A wire network of eight cells at flux 3/10 per square

· 1 2 · 3 ·
· 4 3 3 3 3
5 6 · · 7 ·
· 8 · · · ·

Equal digits mark the unit squares of one cell, and thin wires follow the cells' outlines. With f = 3/10 flux quanta per square, bound the lowest eigenvalue λ of (−i d/ds − a)², where a is the vector potential along a wire and junctions are Kirchhoff. In a superconductor, λ sets the Little–Parks shift of Tc.

Bounds are rounded outwards (lower ones down, upper ones up). Percentages come from the printed bounds.

From the picture's lower left corner, the junctions are at A(2, 4), B(1, 3), C(2, 3), D(3, 3), E(1, 2), F(2, 2), G(4, 2), H(5, 2), I(1, 1), J(2, 1). A ring of length P whose flux is δ from an integer costs at least (2πδ/P)². Share out each wire's kinetic energy among rings:

cells enclosed | wires | P | flux | level | share | share×level ≥
1 | AB AC BC | 4 | 3/10 | 9π²/400 | 1/2 | 0.1110
2 | AC AD CD | 4 | 3/10 | 9π²/400 | 1/4 | 0.0555
3 | CD CF DH FG GH | 12 | 3/2 | π²/144 | 3/4 | 0.0514
4 | BC BE CF EF | 4 | 3/10 | 9π²/400 | 1/4 | 0.0555
5 | EI EI′ | 4 | 3/10 | 9π²/400 | 1/4 | 0.0555
7 | GH GH′ | 4 | 3/10 | 9π²/400 | 1/4 | 0.0555
8 | IJ IJ′ | 4 | 3/10 | 9π²/400 | 1/4 | 0.0555
5, 6 | EF EI′ FJ IJ | 6 | 3/5 | 4π²/225 | 1/4 | 0.0438
6, 8 | EF EI FJ IJ′ | 6 | 3/5 | 4π²/225 | 1/4 | 0.0438
2, 3, 4, 7 | AC AD BC BE DH EF FG GH′ | 18 | 12/5 | 4π²/2025 | 1/4 | 0.0048

No wire's shares may exceed 1 in all, and each wire collects share×level from every ring through it. The phase θ is for later.

wire | cells beside it | ℓ | θ = 2πf∫x dy | share used | cost per probability
AB | 1 | 2 | −3π/5 | 1/2 | 0.1110
AC | 1, 2 | 1 | −6π/5 | 1 | 0.1110 + 0.0555 + 0.0048 = 0.1713
AD | 2 | 2 | −9π/5 | 1/2 | 0.0555 + 0.0048 = 0.0603
BC | 1, 4 | 1 | 0 | 1 | 0.1110 + 0.0555 + 0.0048 = 0.1713
BE | 4 | 1 | −3π/5 | 1/2 | 0.0555 + 0.0048 = 0.0603
CD | 2, 3 | 1 | 0 | 1 | 0.0555 + 0.0514 = 0.1069
CF | 3, 4 | 1 | −6π/5 | 1 | 0.0514 + 0.0555 = 0.1069
DH | 3 | 7 | −21π/5 | 1 | 0.0514 + 0.0048 = 0.0562
EF | 4, 6 | 1 | 0 | 1 | 0.0555 + 0.0438 + 0.0438 + 0.0048 = 0.1479
EI | 5, 6 | 1 | −3π/5 | 1/2 | 0.0555 + 0.0438 = 0.0993
EI′ | 5 | 3 | 0 | 1/2 | 0.0555 + 0.0438 = 0.0993
FG | 3 | 2 | 0 | 1 | 0.0514 + 0.0048 = 0.0562
FJ | 6 | 1 | −6π/5 | 1/2 | 0.0438 + 0.0438 = 0.0876
GH | 3, 7 | 1 | 0 | 1 | 0.0514 + 0.0555 = 0.1069
GH′ | 7 | 3 | 3π/5 | 1/2 | 0.0555 + 0.0048 = 0.0603
IJ | 6, 8 | 1 | 0 | 1/2 | 0.0555 + 0.0438 = 0.0993
IJ′ | 8 | 3 | 3π/5 | 1/2 | 0.0555 + 0.0438 = 0.0993

The cheapest wire bounds the whole, so λ ≥ 0.0562, set by DH and FG. From above, London's trial state has constant modulus. If its phase winds (0, 0, 2, 0, 0, 1, 0, 0) times around the cells, its loop currents 2πj obey Kirchhoff's equations, with lengths as resistances and winding − flux as the source:

4j₁ − j₂ − j₄ = −3/10
−j₁ + 4j₂ − j₃ = −3/10
−j₂ + 12j₃ − j₄ − j₇ = 2 − 3/2
−j₁ − j₃ + 4j₄ − j₆ = −3/10
4j₅ − j₆ = −3/10
−j₄ − j₅ + 4j₆ − j₈ = 1 − 3/10
−j₃ + 4j₇ = −3/10
−j₆ + 4j₈ = −3/10

Thus j ≈ (−0.11544, −0.09826, 0.02240, −0.06351, −0.04025, 0.13900, −0.06940, −0.04025), and Σj×(right side) ≈ 0.23663. Times 4π², over the total length 32, this gives λ ≤ 0.2920. The windings (0, 0, 2, 0, 0, 0, 0, 0) give the next-lowest value, 0.3316.

Solving on each wire gives an exact count. The levels below k² number Σ⌊kℓ/π⌋ plus the negative pivots of the Hermitian matrix with diagonal Σ cot kℓ and off-diagonals −Σexp(iθ)/sin kℓ.

Here every kℓ is below π, so only the pivots count.

k | pivots, A to J | count
0.3264 | 5.57, 6.73, 8.76, 2.01, 7.85, 7.57, 4.58, 0.022, 4.86, 0.825 | 0
0.3265 | 5.57, 6.73, 8.76, 2.01, 7.85, 7.56, 4.57, 0.018, 4.59, −0.232 | 1

The count gives 0.106536 ≤ λ ≤ 0.106603. The rings reach 53% of that upper bound, and London's exceeds it by 174%.

The three methods at this and other fields:

flux f | rings' bound, best shares | λ | London's bound | windings
1/16 | 0.0178 | 0.0297 to 0.0298 | 0.0305 | (0, 0, 0, 0, 0, 0, 0, 0)
1/8 | 0.0278 | 0.0523 to 0.0524 | 0.0632 | (0, 0, 1, 0, 0, 0, 0, 0)
3/16 | 0.0350 | 0.0713 to 0.0714 | 0.131 | (0, 0, 1, 0, 0, 0, 0, 0)
1/4 | 0.0503 | 0.0967 to 0.0968 | 0.253 | (0, 0, 2, 0, 0, 0, 0, 0)
3/10 | 0.0569 | 0.106536 to 0.106603 | 0.292 | (0, 0, 2, 0, 0, 1, 0, 0)
3/8 | 0.0216 | 0.112 to 0.113 | 0.339 | (1, 0, 2, 0, 0, 1, 0, 0)
1/2 | 0.0647 | 0.121 to 0.122 | 0.419 | (0, 1, 2, 1, 1, 0, 1, 1)